Entropy of a lattice gas with plaquette interactions

Each site of the infinite square lattice is empty (0) or occupied (1). Every 2×2 block has Boltzmann weight 1 with no particle, one particle, just a pair along x, just a diagonal pair or three particles; and is otherwise forbidden. Bound κ = lim Z^(1/N), where Z sums these weights on a rectangle of N sites with free boundaries. The entropy per site is ln κ.

Bounds are rounded outwards (lower ones down, upper ones up). Gaps and percentages come from the printed numbers.

Let λₙ and μₙ be the growth factors of Z per row on an open strip and on a cylinder, with rows of n sites along x. Building Z column by column instead uses a matrix S that is symmetric, because the weights are mirror symmetric. Rayleigh's principle for S, with half of a strip as trial vector, gives κ^(n−m) ≥ λₙ/λₘ for odd m < n, and tr Sⁿ gives κⁿ ≤ μₙ for even n (Calkin–Wilf).

Each growth factor is the top eigenvalue of a transfer matrix T. Rows equivalent under spatial symmetry form one class. Entry (i, j) sums the weights of all rows of class j that can follow one of class i. Rows that are forbidden, or that nothing can follow, are left out.

Strip of 1, on 0, 1: T = [1 1; 1 1], so λ₁ = 2.
Strip of 2, on 00, 01, 11: T = [1 2 1; 1 1 1; 1 2 0] has the characteristic factor x² − 3x − 1, so λ₂ = (3 + √13)/2 ≈ 3.3028. Closing it changes nothing, so μ₂ = λ₂.
Strip of 3, on 000, 001, 010, 011, 101, 111: T = [1 2 1 2 1 1; 1 1 1 2 0 1; 1 2 0 0 1 1; 1 2 0 1 1 0; 1 0 1 2 0 1; 1 2 1 0 1 0] has the characteristic factor x⁴ − 3x³ − 16x² − x + 3, so λ₃ ≈ 5.7817.
Cylinder of 3, on 000, 001, 011, 111: T = [1 3 3 1; 1 2 1 1; 1 1 2 0; 1 3 0 0] has the characteristic factor x² − 4x − 6, so μ₃ = 2 + √10 ≈ 5.1623.
Strip of 4, on 0000, 0001, 0010, 0011, 0101, 0110, 0111, 1001, 1011, 1111: T = [1 2 2 2 2 1 2 1 2 1; 1 1 2 2 1 1 2 0 1 1; 1 2 1 1 1 0 1 1 1 1; 1 2 1 1 1 1 1 1 1 0; 1 1 1 1 1 0 1 0 1 1; 1 2 0 2 0 0 0 1 2 0; 1 2 1 1 1 0 0 1 1 0; 1 0 2 2 0 1 2 0 0 1; 1 1 1 1 1 1 1 0 1 0; 1 2 2 0 2 0 0 1 0 0] maps (29, 22, 19, 19, 15, 16, 16, 17, 15, 16) to (290, 221, 190, 190, 151, 158, 158, 169, 151, 158), so 158/16 ≤ λ₄ ≤ 151/15. Numerically, λ₄ ≈ 9.9929.
Cylinder of 4, on 0000, 0001, 0011, 0101, 0111, 1111: T = [1 4 4 2 4 1; 1 3 2 1 2 1; 1 2 3 0 2 0; 1 2 0 1 2 1; 1 2 2 1 1 0; 1 4 0 2 0 0] maps (32, 21, 17, 15, 15, 16) to (290, 190, 155, 135, 138, 146), so 135/15 ≤ μ₄ ≤ 138/15. Numerically, μ₄ ≈ 9.0898.
Cylinder of 6, on 000000, 000001, 000011, 000101, 000111, 001001, 001011, 001111, 010101, 010111, 011011, 011111, 111111: T = [1 6 6 6 6 3 12 6 2 6 3 6 1; 1 5 4 4 4 2 6 4 1 3 1 4 1; 1 4 5 2 4 1 6 3 0 2 2 2 0; 1 4 2 3 3 1 2 2 1 3 0 3 1; 1 4 4 3 3 1 4 2 1 1 1 1 0; 1 4 2 2 2 2 4 4 0 0 1 2 1; 1 3 3 1 2 1 4 2 0 1 1 2 0; 1 4 3 2 2 2 4 1 0 2 0 0 0; 1 3 0 3 3 0 0 0 1 3 0 3 1; 1 3 2 3 1 0 2 2 1 1 1 1 0; 1 2 4 0 2 1 4 0 0 2 2 0 0; 1 4 2 3 1 1 4 0 1 1 0 0 0; 1 6 0 6 0 3 0 0 2 0 0 0 0] maps (57, 37, 31, 25, 26, 24, 21, 22, 17, 18, 18, 19, 20) to (1557, 1017, 840, 678, 706, 665, 564, 590, 469, 489, 487, 511, 535), so 535/20 ≤ μ₆ ≤ 665/24. Numerically, μ₆ ≈ 27.173.

Each eigenvalue lies between a Rayleigh quotient and the largest ratio (Tv)ᵢ/vᵢ of a positive vector (Collatz–Wielandt), and what follows uses those enclosures unrounded, or the exact values. The table skips some odd n, takes the best m, and gives the least gap so far in ln κ over the entropy, Δ ≈ 0.550 per site.
n | m | κ ≥ | κ ≤ | gap/Δ | time
2 | 1 | 1.6513 | 1.8174 | 17% | <0.01 s
3 | 1 | 1.7002 | – | 12% | <0.01 s
4 | 3 | 1.7283 | 1.7364 | 0.85% | <0.01 s
5 | 3 | 1.7316 | – | 0.50% | <0.01 s
6 | 5 | 1.73343 | 1.73390 | 0.049% | <0.01 s
8 | 7 | 1.733762 | 1.733791 | 0.0030% | <0.01 s
10 | 9 | 1.7337837 | 1.7337855 | 0.00019% | <0.01 s
12 | 11 | 1.73378511 | 1.73378523 | 1.3×10⁻⁵% | 0.02 s
14 | 13 | 1.7337852006 | 1.7337852075 | 7.2×10⁻⁷% | 0.1 s

Parity matters here: λ₃/λ₂ = 1.751 exceeds κ and μ₃^(1/3) = 1.7283 is below κ. In ln κ, the row n = 4 lies 0.58% of Δ below the best lower bound and 0.27% above the best upper one, whereas the naive λ₄^(1/4) = 1.778 lies 4.6% above the upper. Strips and cylinders with rows along y give 1.7337851 ≤ κ ≤ 1.7337937 up to n = 10.

Altogether 0.5503069955 ≤ ln κ ≤ 0.5503069996. Averaging each interaction independently, like Pauling, gives κ ≈ 2 × 13/16 = 1.6250, whose logarithm lies 12% of Δ below the lower bound.